Choosing moments to bound the energy of benzofuran in the Hubbard model

The molecule is C₈H₆O, with the SMILES c1ccc2occc2c1. Its nine heavy atoms, numbered in that order, have one π orbital each, and the 10 bonds are 1–2–…–9, 1–9 and 4–8. The Hamiltonian is H = −t Σ hᵢⱼ + Σ εᵢnᵢ + U Σ nᵢ↑nᵢ↓, where hᵢⱼ = Σσ (c†ᵢσ cⱼσ + h.c.) hops along a bond. Here t = 1 and U = 3, so energies are in units of t. The site energy εᵢ is −3.5 on oxygen 5, and 0 elsewhere.

E₀ is the lowest energy of this finite lattice model with 10 π electrons. Which of 11 families of constraints raise a lower bound on it most cheaply?

Bounds are rounded outwards (lower ones down, upper ones up). Unless stated otherwise, gaps and percentages come from the printed numbers.

The Hückel levels are −4.059, −2.017, −1.374, −0.920, −0.632, 0.810, 1.089, 1.453 and 2.150, so 10 free electrons close a shell below a gap of 1.442, at a total of −18.00. With the interaction, the best determinant found, which breaks spin symmetry with |n↑ − n↓| up to 0.62, gives E₀ ≤ −9.4179, and a Lanczos vector of spin 0 over 15,876 determinants gives E₀ ≤ −10.4373. Their difference, 1.0194, serves as the correlation energy.

A ground state makes the matrix ⟨A†B⟩ positive semidefinite for A, B in any list of operators, and has ⟨A†(Σnᵢ − 10)⟩ = 0, so the least ⟨H⟩ under these conditions is a lower bound. The first list has 1, cᵢσ, nᵢ, nᵢ↑nᵢ↓, cᵢ↑cᵢ↓, the spins Sᵢ and their adjoints. Averaging over spin rotations leaves 270 unknown moments, and the bound is −14.9979. No state has the optimal moments found. They make atom 4 empty, single and double with probabilities p₀ = 0.000, p₁ = 1.000 and p₂ = 0.000, for which Cauchy–Schwarz limits √(⟨h₃₄⟩² + ⟨h₄₅⟩² + ⟨h₄₈⟩²) to √(8p₁)(√p₀ + √p₂) = 0.00, yet they have √(1.266² + 0.553² + 1.174²) = 1.81.

At atom 4 the equations of motion are
  [c₄↑, H] = −c₃↑ − c₅↑ − c₈↑ + 3n₄↓c₄↑,
  [n₄↓c₄↑, H] = 3n₄↓c₄↑ − (n₄↓c₃↑ − S⁻₄c₃↓ + c†₃↓c₄↑c₄↓) − (n₄↓c₅↑ − S⁻₄c₅↓ + c†₅↓c₄↑c₄↓) − (n₄↓c₈↑ − S⁻₄c₈↓ + c†₈↓c₄↑c₄↓).
They suggest some of these 11 candidates, each taken together with adjoints, spin-rotated images and i ↔ j:
- Hubbard operators: nᵢ↓cᵢ↑ on the 9 atoms
- hops: Σσ c†ᵢσ cⱼσ on the 10 bonds
- triplet pairs: cᵢ↑cⱼ↑ on the 10 bonds
- spin-dressed electrons: Sᶻᵢcⱼ↑ + S⁻ᵢcⱼ↓ on the 10 bonds
- charge-dressed electrons: nᵢcⱼ↑ on the 10 bonds
- pair-dressed holes: c†ⱼ↓cᵢ↑cᵢ↓ on the 10 bonds
- spin-3/2 operators: S⁺ᵢcⱼ↓ on the 10 bonds
- spin-dressed Hubbard operators: Sᶻᵢ(nⱼ↓ − ½)cⱼ↑ + S⁻ᵢ(nⱼ↑ − ½)cⱼ↓ on the 10 bonds
- distant charge dressings: nᵢcₖ↑ on the 13 pairs i, k two bonds apart
- distant pair dressings: c†ₖ↓cᵢ↑cᵢ↓ on the 13 pairs i, k two bonds apart
- two-site density matrices: ρ ⪰ 0 on the 10 bonds

Each round tries every candidate left. The table gives the share of the remaining gap that it closes, and in brackets the moments that it adds. Of those that close at least 2% and a third of the round's largest share, the best per added moment is kept. A row ends when its family is kept. We stop after six rounds. Figures for sets whose bounds aren't printed use unrounded values.

candidate | round 1 | round 2 | round 3 | round 4 | round 5 | round 6
Hubbard operators | 89% (108) | 83% (78)
hops | 43% (250) | 28% (230) | 0.2% (230) | <0.1% (230) | 0.1% (230) | 0% (230)
triplet pairs | 0% (45) | 0.4% (45) | 0% (45) | 0% (45) | 0% (45) | 0% (45)
spin-dressed electrons | 0% (337) | 42% (307) | 56% (447)
charge-dressed electrons | 58% (337) | 36% (307) | 25% (447) | 10% (716) | 8% (716) | 6% (998)
pair-dressed holes | 49% (314) | 26% (294) | 9% (434) | 9% (703) | 6% (703) | 7% (985)
spin-3/2 operators | 0% (239) | 10% (219) | 0% (219) | 13% (128)
spin-dressed Hubbard operators | 0% (389) | 15% (359) | 32% (447) | 37% (651) | 34% (651)
distant charge dressings | 3% (494) | 6% (494) | 4% (613) | 6% (1020) | 7% (1020) | 13% (1321)
distant pair dressings | 3% (466) | 12% (466) | 3% (622) | 8% (974) | 7% (974) | 12% (1275)
two-site density matrices | 35% (30)

round | added | moments | largest block | seconds for the kept set | E₀ ≥ | gap/correlation energy
1 | two-site density matrices | 300 | 18 | 0.2 | −13.4179 | 292%
2 | Hubbard operators | 378 | 18 | 0.2 | −10.9324 | 49%
3 | spin-dressed electrons | 825 | 38 | 1.0 | −10.6547 | 21%
4 | spin-3/2 operators | 953 | 38 | 1.4 | −10.6271 | 19%
5 | spin-dressed Hubbard operators | 1604 | 58 | 3.0 | −10.5621 | 12%
6 | distant charge dressings | 2925 | 84 | 12 | −10.5458 | 11%

The spin-dressed electrons work together with the two-site density matrices: they raise the bound by under 0.001 in round 1, but by 1.248 in round 2. Once the Hubbard operators are in, the gain from spin-dressed electrons falls from 1.248 to 0.2777. Leaving one family out of the final set multiplies its gap by 1.04 (two-site density matrices), 11 (Hubbard operators), 2.7 (spin-dressed electrons), 1.12 (spin-3/2 operators), 1.64 (spin-dressed Hubbard operators) and 1.15 (distant charge dressings).

Here are some uncertified moments of the optima found, beside the trial state's. Spin correlations are left out where the energy needn't fix them yet.

moment | round 1 | round 2 | round 6 | trial state
⟨n₁⟩ | 1.001 | 1.024 | 1.019 | 1.016
⟨n₂⟩ | 1.020 | 1.020 | 1.016 | 1.013
⟨n₃⟩ | 1.004 | 1.026 | 1.024 | 1.022
⟨n₄⟩ | 1.042 | 1.012 | 1.006 | 1.006
⟨n₅⟩ | 1.826 | 1.811 | 1.815 | 1.823
⟨n₆⟩ | 0.999 | 1.010 | 1.016 | 1.016
⟨n₇⟩ | 1.003 | 1.040 | 1.055 | 1.056
⟨n₁↑n₁↓⟩ | 0.071 | 0.137 | 0.150 | 0.155
⟨n₂↑n₂↓⟩ | 0.079 | 0.132 | 0.148 | 0.153
⟨n₃↑n₃↓⟩ | 0.070 | 0.133 | 0.153 | 0.157
⟨n₄↑n₄↓⟩ | 0.080 | 0.134 | 0.159 | 0.166
⟨n₅↑n₅↓⟩ | 0.826 | 0.813 | 0.819 | 0.827
⟨n₆↑n₆↓⟩ | 0.082 | 0.108 | 0.138 | 0.142
⟨n₇↑n₇↓⟩ | 0.084 | 0.143 | 0.168 | 0.171
⟨h₁₂⟩ | 1.350 | 1.133 | 1.122 | 1.113
⟨h₁₉⟩ | 1.324 | 1.201 | 1.220 | 1.241
⟨h₂₃⟩ | 1.329 | 1.175 | 1.206 | 1.228
⟨h₃₄⟩ | 1.220 | 1.094 | 1.099 | 1.087
⟨h₄₅⟩ | 0.649 | 0.645 | 0.656 | 0.641
⟨h₄₈⟩ | 1.038 | 1.007 | 1.055 | 1.089
⟨h₅₆⟩ | 0.739 | 0.693 | 0.666 | 0.649
⟨S₁·S₂⟩ | – | – | −0.273 | −0.253
⟨S₁·S₉⟩ | – | – | −0.321 | −0.315
⟨S₂·S₃⟩ | – | – | −0.314 | −0.307
⟨S₃·S₄⟩ | – | – | −0.253 | −0.231
⟨S₄·S₅⟩ | – | – | −0.050 | −0.045
⟨S₄·S₈⟩ | – | – | −0.216 | −0.219

With the multipliers checked in interval arithmetic, the families kept give −10.5458 ≤ E₀ ≤ −10.4373.